Order of two Bloch levels at Z in an orthorhombic lattice with space group Pmmn

A particle in the infinite continuum has H = −∇² + V, with

V = 0.5 C₁ − 0.4 C₂ + 0.3 C₃
C₁ = cos z
C₂ = sin y sin z
C₃ = sin x sin 2z

The coordinates are the phases bᵢ·r of the cell's reciprocal basis, so ∇² = ∂x² + 1.5∂y² + 0.5∂z², with energies in units of ħ²b₁²/2m. Reciprocal vectors G = (h, j, l) have integer entries, and |G|² = h² + 1.5j² + 0.5l².

At Bloch vector k = (0, 0, 1/2), sector A is even under (x, y, z) → (−x + π, y, z), (x, −y + π, z) and (x + π, y + π, −z). Sector B is even under (−x + π, y, z), and odd under (x + π, y + π, −z) and (−x, −y, −z). Bound their lowest levels, E_A and E_B, and Δ = E_B − E_A.

Bounds are rounded outwards (lower ones down, upper ones up). Percentages and bounds on Δ come from the printed numbers.

Term by term V ≥ −(0.5×1 + 0.4×1 + 0.3×1) = −1.2, and subdividing the cell proves V ≥ v = −0.938.

Sector A has symmetrized waves of kinetic energy 0.125, 1.125, 1.125, …, of which ten are needed.

function | kinetic energy t | mean square
f₁ = cos(z/2) | 0.125 | 1/2
f₂ = sin x sin(z/2) | 1.125 | 1/4
f₃ = cos(3z/2) | 1.125 | 1/2
f₄ = sin y sin(z/2) | 1.625 | 1/4
f₅ = sin x sin(3z/2) | 2.125 | 1/4
f₆ = sin y sin(3z/2) | 2.625 | 1/4
f₇ = cos(5z/2) | 3.125 | 1/2
f₈ = sin x sin(5z/2) | 4.125 | 1/4
f₉ = sin y sin(5z/2) | 4.625 | 1/4
f₁₀ = sin x sin(7z/2) | 7.125 | 1/4

C₁f₁ = (1/2) f₁ + (1/2) f₃
C₂f₁ = (1/2) f₄ + (1/2) f₆
C₃f₁ = (1/2) f₅ + (1/2) f₈
Vf₁ = 0.25 f₁ + 0.25 f₃ − 0.2 f₄ + 0.15 f₅ − 0.2 f₆ + 0.15 f₈
C₁f₃ = (1/2) f₁ + (1/2) f₇
C₂f₃ = −(1/2) f₄ + (1/2) f₉
C₃f₃ = (1/2) f₂ + (1/2) f₁₀
Vf₃ = 0.25 f₁ + 0.15 f₂ + 0.2 f₄ + 0.25 f₇ − 0.2 f₉ + 0.15 f₁₀

So f₁ has energy θ = 0.125 + 0.25 = 0.375, and squared couplings (after normalization) w₃ = 0.25² = 0.0625, w₄ = 0.2²/2 = 0.02, w₅ = 0.15²/2 = 0.01125, w₆ = 0.2²/2 = 0.02 and w₈ = 0.15²/2 = 0.01125. Orthogonal to f₁ and f₃, H ≥ t + v ≥ 1.125 − 0.938 = 0.187. So E = 0.155 is a lower bound if the Schur complement of H − E on f₁ and f₃ is nonnegative. Each other function lowers that by at most the product of its couplings over t + v − E, which leaves 1/2 × [[a, b], [b, c]], with
a = 0.22 − 0.02/0.532 − 0.01125/1.032 − 0.02/1.532 − 0.01125/3.032 ≥ 0.1547
c = 0.97 − 0.01125/0.032 − 0.02/0.532 − 0.0625/2.032 − 0.02/3.532 − 0.01125/6.032 ≥ 0.5425
|b| = |0.25 + 0.02/0.532| ≤ 0.2876
As a > 0 and ac ≥ b², E_A ≥ 0.155. From above, f₁ + u f₃ has energy (0.375 + 0.5 u + 1.125 u²)/(1 + u²), and u = −0.3 gives E_A ≤ 0.300.

Sector B starts at t = 0.125, 1.125, 1.125, …, of which ten are needed.

function | t | mean square
g₁ = sin(z/2) | 0.125 | 1/2
g₂ = sin x cos(z/2) | 1.125 | 1/4
g₃ = sin(3z/2) | 1.125 | 1/2
g₄ = sin y cos(z/2) | 1.625 | 1/4
g₅ = sin x cos(3z/2) | 2.125 | 1/4
g₆ = sin y cos(3z/2) | 2.625 | 1/4
g₇ = sin(5z/2) | 3.125 | 1/2
g₈ = sin x cos(5z/2) | 4.125 | 1/4
g₉ = sin y cos(5z/2) | 4.625 | 1/4
g₁₀ = sin x cos(7z/2) | 7.125 | 1/4

C₁g₁ = −(1/2) g₁ + (1/2) g₃
C₂g₁ = (1/2) g₄ − (1/2) g₆
C₃g₁ = (1/2) g₅ − (1/2) g₈
Vg₁ = −0.25 g₁ + 0.25 g₃ − 0.2 g₄ + 0.15 g₅ + 0.2 g₆ − 0.15 g₈
C₁g₃ = (1/2) g₁ + (1/2) g₇
C₂g₃ = (1/2) g₄ − (1/2) g₉
C₃g₃ = (1/2) g₂ − (1/2) g₁₀
Vg₃ = 0.25 g₁ + 0.15 g₂ − 0.2 g₄ + 0.25 g₇ + 0.2 g₉ − 0.15 g₁₀

Here θ = 0.125 − 0.25 = −0.125, and w₃ = 0.25² = 0.0625, w₄ = 0.2²/2 = 0.02, w₅ = 0.15²/2 = 0.01125, w₆ = 0.2²/2 = 0.02 and w₈ = 0.15²/2 = 0.01125. Keeping g₁ and g₃, with E = −0.211 below 1.125 − 0.938:
a = 0.086 − 0.02/0.898 − 0.01125/1.398 − 0.02/1.898 − 0.01125/3.398 ≥ 0.0418
c = 1.336 − 0.01125/0.398 − 0.02/0.898 − 0.0625/2.398 − 0.02/3.898 − 0.01125/6.398 ≥ 1.2525
|b| = |0.25 − 0.02/0.898| ≤ 0.2278
As a > 0 and ac ≥ b², E_B ≥ −0.211. From above, g₁ + u g₃ has energy (−0.125 + 0.5 u + 1.125 u²)/(1 + u²), and u = −0.19 gives E_B ≤ −0.173.

So far −0.511 ≤ Δ ≤ −0.328, which already puts B lower. Now let P project on a sector's n functions of least kinetic energy, listed above or not. Ritz's upper bound ignores the rest. Schur's lower bound keeps the couplings to them, but lowers V to −0.938 among them. Aronszajn's lowers W = V + 0.938 ≥ 0 to WP(PWP)⁻¹PW, and also bounds the second level, which Temple's inequality needs.

sector | n | Ritz (upper) | Schur | Aronszajn | Temple | (upper − best lower)/splitting | time
A | 1 | 0.38 | −0.01 | 0.03 | no bound | 78% | 4 ms
A | 3 | 0.298 | 0.197 | 0.210 | 0.103 | 20% | 5 ms
A | 7 | 0.2583 | 0.2508 | 0.2512 | 0.2212 | 1.6% | 5 ms
A | 17 | 0.25306 | 0.25271 | 0.25272 | 0.24917 | 0.076% | 5 ms
A | 39 | 0.25276091 | 0.25275991 | 0.25275993 | 0.25273851 | 0.00022% | 7 ms
B | 1 | −0.12 | −0.30 | −0.27 | −0.53 | 33% | 4 ms
B | 3 | −0.173 | −0.211 | −0.209 | −0.241 | 8.0% | 5 ms
B | 7 | −0.1930 | −0.1982 | −0.1980 | −0.2068 | 1.1% | 5 ms
B | 17 | −0.19695 | −0.19709 | −0.19709 | −0.19766 | 0.031% | 5 ms
B | 39 | −0.19707041 | −0.19707113 | −0.19707112 | −0.19707762 | 0.00016% | 8 ms

Hence −0.44983203 ≤ Δ ≤ −0.44983034, and B is lower. Among all the levels at this k (uncertified), E_A is band 2 and E_B is band 1.

First-order perturbation theory gives Δ = −0.5. Second order gives 0.375 − 0.0625/1 − 0.02/1.5 − 0.01125/2 − 0.02/2.5 − 0.01125/4 ≈ 0.2827 for A, which is provably too high, by about 6.7% of |Δ|. For B it gives −0.125 − 0.0625/1 − 0.02/1.5 − 0.01125/2 − 0.02/2.5 − 0.01125/4 ≈ −0.2173, which is provably too low, by about 4.5% of |Δ|.

Against E_B ≈ −0.19707, at n = 7 the Ritz value, −0.19304, is 0.00403 too high and the Schur bound, −0.19814, is 0.00107 too low. The omitted part of the state has mean kinetic energy 4.1 and mean potential −0.09 (uncertified), where the bound assumes −0.938. Giving every omitted function the least of their kinetic energies, 3.125, makes the Schur bound −0.20031, which multiplies its error by 3.0. Using the floor −1.2 instead makes the Schur bound −0.19858, which multiplies its error by 1.4.